Moment hierarchy for the transverse-field Ising ferromagnet on the square-octagon lattice with centred octagons, J = (−1, −1, −1), h = 3.5

Spins 1/2 with Pauli matrices X, Y, Z sit on the infinite square-octagon lattice with centred octagons. Its 2D cell has five sites (A, B1 to B4), and B4(1,0) is B4 shifted by (1,0) cells. Each cell's 14 bonds form three symmetry classes:
class 1, J₁ = −1: B1–B2, B1–B4(1,0), B2–B3(0,1), B3–B4(1,−1) (making squares)
class 2, J₂ = −1: B1–B3, B2–B4 (making dimers)
class 3, J₃ = −1: A–B1, A–B1(−1,0), A–B2, A–B2(0,−1), A–B3, A–B3(−1,0), A–B4, A–B4(0,−1) (spokes, making a connected net)
H = Σ J ZᵢZⱼ − h Σ Xᵢ counts each bond once, with h = 3.5. Bound the ground-state energy per site, e.

Bounds and proved ranges are rounded outwards (lower ends down, upper ends up). Gaps and percentages come from the printed numbers.

Let z₁, z₂, z₃ be the means of ⟨ZZ⟩ over each class and x(A), x(B) those of ⟨X⟩ over each letter's sites. Then e = −0.8 z₁ − 0.4 z₂ − 1.6 z₃ − 0.7 x(A) − 2.8 x(B). Squares give a first bound. Products are symmetrized, so that anticommuting strings cancel, and a string outside H is bounded by ±1.
Call A site 0 and B1, B2, B3, B4, B1(−1,0), B2(0,−1), B3(−1,0), B4(0,−1) sites 1 to 8, with T₁ = Z₀Z₁+Z₀Z₂+Z₀Z₃+Z₀Z₄+Z₀Z₅+Z₀Z₆+Z₀Z₇+Z₀Z₈ and T₂ = X₀. For V = −1.3 + 0.11 T₁ + T₂,
  0 ≤ V² = 1.69 − 0.286 T₁ − 2.6 T₂ + 0.0121 T₁² + 0.22 T₁T₂ + T₂².
On average T₁ = 8z₃, T₂ = x(A), T₁² ≤ 48 + 8z₁ + 8z₂, T₁T₂ = 0 and T₂² = 1, so 0.0968 z₁ + 0.0968 z₂ − 2.288 z₃ − 2.6 x(A) ≥ −3.2708.
Call B1 site 0 and B2, B4(1,0), B3, A, A(1,0) sites 1 to 5, with T₁ = Z₀Z₁+Z₀Z₂, T₂ = Z₀Z₃, T₃ = Z₀Z₄+Z₀Z₅ and T₄ = X₀. For V = −1.31 + 0.15 T₁ + 0.15 T₂ + 0.23 T₃ + T₄,
  0 ≤ V² = 1.7161 − 0.393 T₁ − 0.393 T₂ − 0.6026 T₃ − 2.62 T₄ + 0.0225 T₁² + 0.045 T₁T₂ + 0.069 T₁T₃ + 0.3 T₁T₄ + 0.0225 T₂² + 0.069 T₂T₃ + 0.3 T₂T₄ + 0.0529 T₃² + 0.46 T₃T₄ + T₄².
On average T₁ = 2z₁, T₂ = z₂, T₃ = 2z₃, T₄ = x(B), T₁² ≤ 4, T₁T₂ ≤ 2, T₁T₃ ≤ 2 + 2z₃, T₁T₄ = 0, T₂² = 1, T₂T₃ = 2z₃, T₂T₄ = 0, T₃² ≤ 4, T₃T₄ = 0 and T₄² = 1, so −0.786 z₁ − 0.393 z₂ − 0.9292 z₃ − 2.62 x(B) ≥ −3.2682.
Multiplying by 7/26 and 1.051 and adding gives e ≥ −4.31548 + R, with the remainder R = 0.00003 z₁ − 0.01302 z₂ − 0.00742 z₃ − 0.04638 x(B) (rounded away from zero). Since z₁ ≥ −1, z₂ ≤ 1, z₃ ≤ 1 and x(B) ≤ 1, R ≥ −0.06685. So e ≥ −4.3824.

Any state bounds e from above. These repeat a unit along the given cell vectors, perhaps with commuting or disjoint gates on top, so that interval arithmetic can evaluate them on the infinite lattice.
optimized unit | repeated by | e ≤
five unentangled spins | (1,0) (0,1) | −3.9162
five spins with 14 commuting gates exp(−iθSᶻSᶻ), one a bond, in local axes | (1,0) (0,1) | −3.9397
one 15-site cluster | (1,1) (1,−2) | −3.9331
one 15-site cluster joined by three 4-site and one 3-site gate | (1,1) (1,−2) | −3.9397

The matrix ⟨P†Q⟩ over any list of operators is positive semidefinite in every state. A ground state averaged over symmetries keeps its energy, so entries can be equated under translations and 8 point operations, and many vanish or coincide by spin symmetries and time reversal. Optimizing over the remaining entries, or moments, is a semidefinite program, whose dual certificate is verified in interval arithmetic. Lists are centred on A and B1, with 1 included, and reach is the sum of an operator's sites' distances from the centre, in bonds. For example, with A, B1, B2, B3 as sites 0 to 3, the matrix's real part includes
P \ Q | Z₀ | Z₁ | Z₂ | Z₃ | iY₀
Z₀ | 1 | z₃ | z₃ | z₃ | x(A)
Z₁ | z₃ | 1 | z₁ | z₂ | 0
Z₂ | z₃ | z₁ | 1 | ⟨Z₂Z₃⟩ | 0
Z₃ | z₃ | z₂ | ⟨Z₂Z₃⟩ | 1 | 0
iY₀ | x(A) | 0 | 0 | 0 | 1

rung | operators added (how many at each centre) | moments | e ≥ | relative gap to −3.9397 | uncertified z₁, z₂, z₃, x(A), x(B) | seconds
1 | X, Y, Z to reach 1 (27+18); H's own bond strings to reach 1 (8+5) | 47 | −4.0687 | 3.3% | 0.54, 0.54, 0.60, 0.60, 0.72 | <0.1
2 | X, Y, Z to reach 3 (123+117); H's own bond strings to reach 3 (32+27) | 399 | −3.9959 | 1.4% | 0.55, 0.55, 0.61, 0.57, 0.70 | 0.4
3 | other Pauli strings on bonds to reach 2 (128+72) | 1291 | −3.9604 | 0.53% | 0.53, 0.53, 0.60, 0.57, 0.70 | 2
4 | X, Y, Z to reach 5 (303+297); H's own bond strings to reach 6 (96+88); other Pauli strings on bonds to reach 3 (256+216) | 4480 | −3.9524 | 0.32% | 0.53, 0.54, 0.60, 0.56, 0.70 | 44

Starting from rung 3's −3.9604, each group of operators is either dropped or extended by one shell, and the extensions' gains were used to choose rung 4:
operators | e ≥ if dropped | next reach (how many) | moments | e ≥ if extended
X, Y, Z | −4.0125 | 4 (207+195) | 1800 | −3.9576
H's own bond strings | −3.9605 | 4 (44+39) | 1420 | −3.9604
other Pauli strings on bonds | −3.9959 | 3 (256+216) | 2555 | −3.9553
Dropping X, Y, Z costs most, 0.0521 or 252% of that rung's gap. Of the extensions that were run, that of other Pauli strings on bonds gains most, 0.0051 or 25% of that rung's gap.

Rung 4 raises the −4.3824 worked out above to −3.9524, with a separate certificate that isn't printed. So −3.9524 ≤ e ≤ −3.9397, which is 0.0235 to 0.0362 below the unentangled state's −3.9162. Quantum Monte Carlo on 980 sites at temperature 1/10 gives an uncertified −3.9426 ± 0.0010. Minimizing and maximizing a mean under rung 3 and e ≤ −3.9397 bounds it too.
symmetry-averaged mean | rung 4, uncertified | best trial state | proved range
z₁ | 0.534 | 0.545 | 0.402 to 0.651
z₂ | 0.537 | 0.547 | 0.396 to 0.655
z₃ | 0.603 | 0.618 | not run
x(A) | 0.561 | 0.539 | not run
x(B) | 0.697 | 0.685 | 0.606 to 0.791
ZZ on A–B1(0,−1) (2 steps) | 0.577 | not run | 0.413 to 0.701
ZZ on A–A(1,0) (2 steps) | 0.667 | not run | 0.449 to 0.834
ZZ on A–B1(0,1) (3 steps) | 0.573 | not run | 0.400 to 0.700
ZZ on A–A(1,1) (3 steps) | 0.661 | not run | not run
ZZ on A–B1(1,−1) (4 steps) | 0.568 | not run | not run

At other values of h, rung 3 and a state with commuting gates, its repeating unit and angles chosen afresh for each row, give these bounds, beside some of the rung's uncertified means:
h | e ≥ | e ≤ | relative gap | x(A) | x(B) | ZZ on A–B1(0,−1)
0.5 | −2.8232 | −2.8231 | 0.0035% | 0.06 | 0.10 | 0.99
1.5 | −3.0096 | −3.0083 | 0.043% | 0.20 | 0.30 | 0.93
2.5 | −3.3866 | −3.3797 | 0.20% | 0.36 | 0.50 | 0.80
4.5 | −4.7345 | −4.6973 | 0.79% | 0.81 | 0.88 | 0.23
5.5 | −5.6610 | −5.6450 | 0.28% | 0.94 | 0.96 | 0.05
7.5 | −7.6079 | −7.6034 | 0.059% | 0.97 | 0.98 | 0.01